Temple and Schur bounds for Cu₂Ni₂ as a cubane

Sites 1, 4 are Cu²⁺ (s = 1/2); sites 2, 3 are Ni²⁺ (s = 1). H = Σ J Sᵢ·Sⱼ over 6 bonds (model values, cm⁻¹):
J = 70 on 3–4
J = 60 on 1–2, 1–3
J = 40 on 2–4
J = 35 on 1–4
J = 8 on 2–3
Bound E(S), the lowest energy of total spin S, and find the ground state's spin.

Bounds are rounded outwards (lower ones down, upper ones up), and the terms of Schur's sum are rounded up. Errors and differences come from the printed numbers.

With S(…) summing spins, H is H₀ = 35 S₁·S₄ + 8 S₂·S₃ + 60 S(1,4)·S(2,3) plus V = −20 S₂·S₄ + 10 S₃·S₄. If S(1,4) and S(2,3) have spins a and b, H₀ has Kambe's levels ε = −12.5 a(a+1) − 26 b(b+1) + 30 S(S+1) − 42.25. Piece by piece,
  −20 S₂·S₄ ≥ −20×1×(1/2) = −10
  10 S₃·S₄ ≥ −10×(1/2)×(1 + 1) = −10
So V ≥ −10 − 10 = −20.

By Weyl, a sector's nth level is at least its nth ε − 20; ρ is this bound for n = 2. Its first Kambe state has ⟨H⟩ = η ≥ E, where each bond of V adds J × projection factors × the dot product of the groups it joins. V's squared elements w to other states follow from 6j symbols, and only nonzero ones are listed. Temple gives E ≥ η − Σw/(ρ − η) if η < ρ. The Schur complement gives E ≥ L if L < ρ and Σ w/(ε − 20 − L) ≤ η − L.

S = 1, 4 multiplets: (a, b) = (1, 2) at ε = −163.25, (1, 1) at −59.25, (0, 1) at −34.25, (1, 0) at −7.25.
  η = −163.25 − 20×(1/2)×(1/2)×(−3) + 10×(1/2)×(1/2)×(−3) = −155.75, and ρ = −79.25.
  To (1, 1) at −59.25: w = (−20 − 10)²×5/48 = 93.75
  To (0, 1) at −34.25: w = (−20 − 10)²×5/24 = 187.5
  Temple: E ≥ −155.75 − 281.25/76.5 ≥ −159.43.
  Schur: L = −158.73 works, as 93.75/79.48 + 187.5/104.48 ≤ 1.18 + 1.795 = 2.975 ≤ 2.98.

S = 0, 2 multiplets: (a, b) = (1, 1) at ε = −119.25, (0, 0) at −42.25.
  η = −119.25 − 20×(1/2)×(1/2)×(−2) + 10×(1/2)×(1/2)×(−2) = −114.25, and ρ = −62.25.
  To (0, 0) at −42.25: w = (−20 − 10)²×1/2 = 450
  Temple: E ≥ −114.25 − 450/52 ≥ −122.91.
  Schur: L = −121.81 works, as 450/59.56 ≤ 7.556 ≤ 7.56.

Diagonalization certifies −158.2632 ≤ E(1) ≤ −158.2631. Errors from that upper end, relative to η − E ≈ −155.75 + 158.2631 = 2.5131, with Schur and Ritz keeping the lowest Kambe states exactly:
  Weyl: ≥ −183.25 (994%)
  Temple: ≥ −159.43 (46%)
  1 state: ≥ −158.73 (19%), ≤ −155.75 (100%)
  2 states: ≥ −158.59 (13%), ≤ −156.68 (63%)
  3 states: ≥ −158.2633 (<0.01%), ≤ −158.2624 (0.028%)

For other spins Weyl gives E(2) ≥ −63.25 from (1, 2), E(3) ≥ 116.75 from (1, 2). So S = 1 is lowest, by between −121.81 + 158.2631 = 36.4531 and −114.25 + 158.2632 = 44.0132 cm⁻¹.